Weighted clusters for the spin-1/2 Heisenberg model in a field on a bond-depleted hyperoctagon lattice, J = (1, 0.5, 0.2, 0.5), h = 0.5

Spins 1/2 sit on an infinite hyperoctagon lattice with 1/12 of its bonds removed. Its 3D cell has eight sites (A1 to A4, B1, B2, C1, C2), and B2(0,0,1) is B2 shifted by (0,0,1) cells. Each cell's eleven bonds form four symmetry classes:
class 1, J₁ = 1: A1–A2, A3–A4 (making dimers)
class 2, J₂ = 0.5: A1–B1, A2–B2(0,0,1), A3–B1(0,−1,0), A4–B2(−1,−1,0) (making three-site paths)
class 3, J₃ = 0.2: A1–C1, A2–C2, A3–C1, A4–C2(−1,0,−1) (making three-site paths)
class 4, J₄ = 0.5: B1–B2 (making dimers)
H = Σ J Sᵢ·Sⱼ − h Σ Sᶻᵢ counts each bond once, with h = 0.5 and ħ = 1. Bound the ground-state energy per site, e.

Bounds are rounded outwards (lower ones down, upper ones up), and the levels in the term-by-term sum down. Gaps and percentages come from the printed numbers.

Let c₁, c₂, c₃, c₄ be the means of ⟨S·S⟩ over each class and m(A), m(B), m(C) those of ⟨Sᶻ⟩ over each letter's sites. Then e = 0.25 c₁ + 0.25 c₂ + 0.1 c₃ + 0.0625 c₄ − 0.25 m(A) − 0.125 m(B) − 0.125 m(C). Let each bond take the field (5/17)|J| from an A site, (1/3)|J| from a B site and 1.25 |J| from a C site. One bond splits by its total Sᶻ, with levels −0.75, 0.25, −3/68, 37/68 in class 1; −0.125 ± √(0.25² + (1/102)²), −13/408, 115/408 in class 2; −0.05 ± √(0.1² + (13/136)²), −71/680, 139/680 in class 3; −0.375, 0.125, −1/24, 7/24 in class 4. Term by term, e ≥ −(1/4) × 0.75 − (1/2) × 0.3752 − (1/2) × 0.1884 − (1/8) × 0.375 > −0.5162.

Any state bounds e from above. These repeat a unit along the given cell vectors, perhaps with commuting or disjoint gates on top, so that interval arithmetic can evaluate them on the infinite lattice.
optimized unit | repeated by | e ≤
eight unentangled spins | (1,0,0) (0,1,0) (0,0,1) | −0.2320
eight spins with 11 commuting gates exp(−iθSᶻSᶻ), one a bond, in local axes | (1,0,0) (0,1,0) (0,0,1) | −0.3161
one 16-site cluster | (1,1,0) (1,0,1) (0,1,1) | −0.3200
one 16-site cluster joined by three 4-site and one 3-site gate | (1,1,0) (1,0,1) (0,1,1) | −0.3266

For Anderson's cluster bound, spread one cell's total couplings, 2 for c₁, 2 for c₂, 0.8 for c₃, 0.5 for c₄, −2 for m(A), −1 for m(B) and −1 for m(C), over the matching terms in a cluster, to make an operator W. Averaged over its symmetry copies, ⟨W⟩ = 8e in the ground state, so e ≥ λ/8 for its lowest eigenvalue λ. The weights can be tuned, and other terms added with weights that cancel over equivalent places, since neither changes that average. These are five of 38 clusters tried with tuned weights, each the best trade-off of bound and simplicity in its size range, except IV, picked as a weaker contrast:
I, A1 with its three neighbours and three further sites: A1, A2, B1, C1, A3(0,1,0), B2, B2(0,0,1)
II, A1 with its three neighbours and five further sites: A1, A2, B1, C1, A3, A3(0,1,0), B2, B2(0,0,1), B1(0,0,1)
III, a class-1 bond with its four neighbours and six further sites: A1, A2, B1, B2(0,0,1), C1, C2, B2, B1(0,0,1), A3, A4(1,0,1), A3(0,1,0), A4(1,1,1)
IV, a decagon with two of its eight neighbours: A1, B1, B2, A2(0,0,−1), C2(0,0,−1), A4(1,0,0), B2(0,−1,0), B1(0,−1,0), A3, C1, A1(0,0,−1), A2
V, a class-1 bond with its four neighbours and eight further sites: A1, A2, B1, B2(0,0,1), C1, C2, B2, B1(0,0,1), A3, A4(1,0,1), A3(0,1,0), A4(1,1,1), B1(0,−1,0), B2(0,−1,1)

The table has certified lower bounds on e, with the number of free weights in brackets. The gap is from a row's best bound to the best trial state's energy, relative to that energy's magnitude, 0.3266.
cluster | sites | bonds by class | equal weights | tuned weights | added pair terms | added three-site terms | gap | seconds
I | 7 | 1+3+1+1 | −0.3926 | −0.3428 (6) | −0.3414 (14) | −0.3410 (28) | 4.4% | 0.3
II | 9 | 1+3+2+2 | −0.3921 | −0.3403 (10) | −0.3373 (28) | −0.3367 (75) | 3.1% | 2
III | 12 | 1+4+4+2 | −0.4213 | −0.3382 (5) | −0.3353 (13) | −0.3349 (20) | 2.5% | 3
IV | 12 | 2+4+4+2 | −0.3929 | −0.3492 (6) | −0.3488 (26) | −0.3487 (142) | 6.8% | 7
V | 14 | 1+6+4+2 | −0.4265 | −0.3381 (7) | −0.3350 (25) | not run | 2.6% | 20
On III, tuned weights close 88% of the gap from −0.4213, added pair terms 3.1% and added three-site terms 0.42%. The 9 sites of II beat the 12 of IV by 0.012.

Number the sites of III from 1 to 12. Each row's terms share its weight evenly.
for | terms | equal weight | mean in a ground state of that W | tuned weight
c₁ | 1–2 | 2 | −0.730 | 2
c₂ | 1–3, 2–4 | 1 | −0.085 | 1.79
c₂ | 3–11, 4–12 | 1 | −0.641 | 0.21
c₃ | 1–5, 2–6 | 0.4 | −0.029 | 0.67
c₃ | 5–9, 6–10 | 0.4 | 0.249 | 0.13
c₄ | 3–7, 4–8 | 0.5 | −0.304 | 0.5
m(A) | 1, 2 | −2/3 | −0.0001 | −1.9
m(A) | 9, 10 | −2/3 | 0.500 | −0.07
m(A) | 11, 12 | −2/3 | 0.227 | −0.03
m(B) | 3, 4 | −0.5 | −0.169 | −0.75
m(B) | 7, 8 | −0.5 | 0.444 | −0.25
m(C) | 5, 6 | −1 | 0.498 | −1
Equal weights let c₂ be −0.641 on 3–11 but −0.085 on the equivalent 1–3. Tuning gives these two terms the weights 0.11 and 0.90, and both means become −0.287 in a mixture of the tuned W's lowest states. For total Sᶻ = 0, 1, 2, 3, 4, W's lowest levels are −2.6996, −2.7042, −2.7050, −2.7037, −2.6751, and no other sector goes below the least of them. With these rounded weights, interval Cholesky factorization proves W ≥ −2.7051, so e ≥ −0.3382.

That optimum still tells apart operators that the lattice makes equivalent. Added terms equalize the set below, the best of up to four tried, using one of the eight further free weights.
added terms | mean beforehand | weight
SˣSˣ + SʸSʸ on 1–7, 2–8 | 0.110 | −0.21
SˣSˣ + SʸSʸ on 7–11, 8–12 | 0.276 | 0.21
The twelve earlier weights are now 2, 1.67, 0.33, 0.69, 0.11, 0.5, −1.84, −0.06, −0.1, −0.76, −0.24, −1. With this rounding, W ≥ −2.6834, so e ≥ −0.3355, a gain of 0.0027. The table's −0.3353 comes from a separate certificate, with all 13 free weights tuned to seven decimals.

The best lower bound is the table's entry for III with added three-site terms, whose certificate isn't printed. So −0.3349 ≤ e ≤ −0.3266, which is 0.0946 to 0.1029 below the unentangled state's −0.2320. Diagonalizing 16 sites with periods (1,0,0) (0,1,1) (0,1,−1) gives an uncertified −0.3327.
uncertified mean | optimum of cluster III | best trial state | difference × coefficient in e
c₁ | −0.6150 | −0.6339 | −0.0047
c₂ | −0.2682 | −0.2225 | 0.0114
c₃ | −0.0480 | −0.0377 | 0.0010
c₄ | −0.3117 | −0.2699 | 0.0026
m(A) | 0.0308 | 0.0285 | 0.0006
m(B) | 0.1715 | 0.1911 | −0.0025
m(C) | 0.4850 | 0.4869 | −0.0002
The last column adds up to 0.0082, which differs from cluster III's gap of 0.0083 owing to rounding.

Retuning cluster III, without added terms, at other values of h gives these bounds, beside some of its uncertified means:
h | e ≥ | m(A) | m(B) | m(C)
0.1 | −0.2806 | 0.004 | 0.03 | 0.36
0.3 | −0.3058 | 0.02 | 0.07 | 0.47
0.7 | −0.3772 | 0.05 | 0.25 | 0.49
0.9 | −0.4230 | 0.06 | 0.35 | 0.49
1.3 | −0.5257 | 0.14 | 0.36 | 0.50
Used as a trial state at another h, the original ground state has energy e + (−0.5 m(A) − 0.25 m(B) − 0.25 m(C))(h − 0.5), which can't be below that row's bound. Since e ≤ −0.3266, h = 0.9 gives 0.5 m(A) + 0.25 m(B) + 0.25 m(C) ≤ (−0.4230 + 0.3266)/(−0.4) ≤ 0.241 and h = 0.1 gives 0.5 m(A) + 0.25 m(B) + 0.25 m(C) ≥ (−0.2806 + 0.3266)/0.4 ≥ 0.115.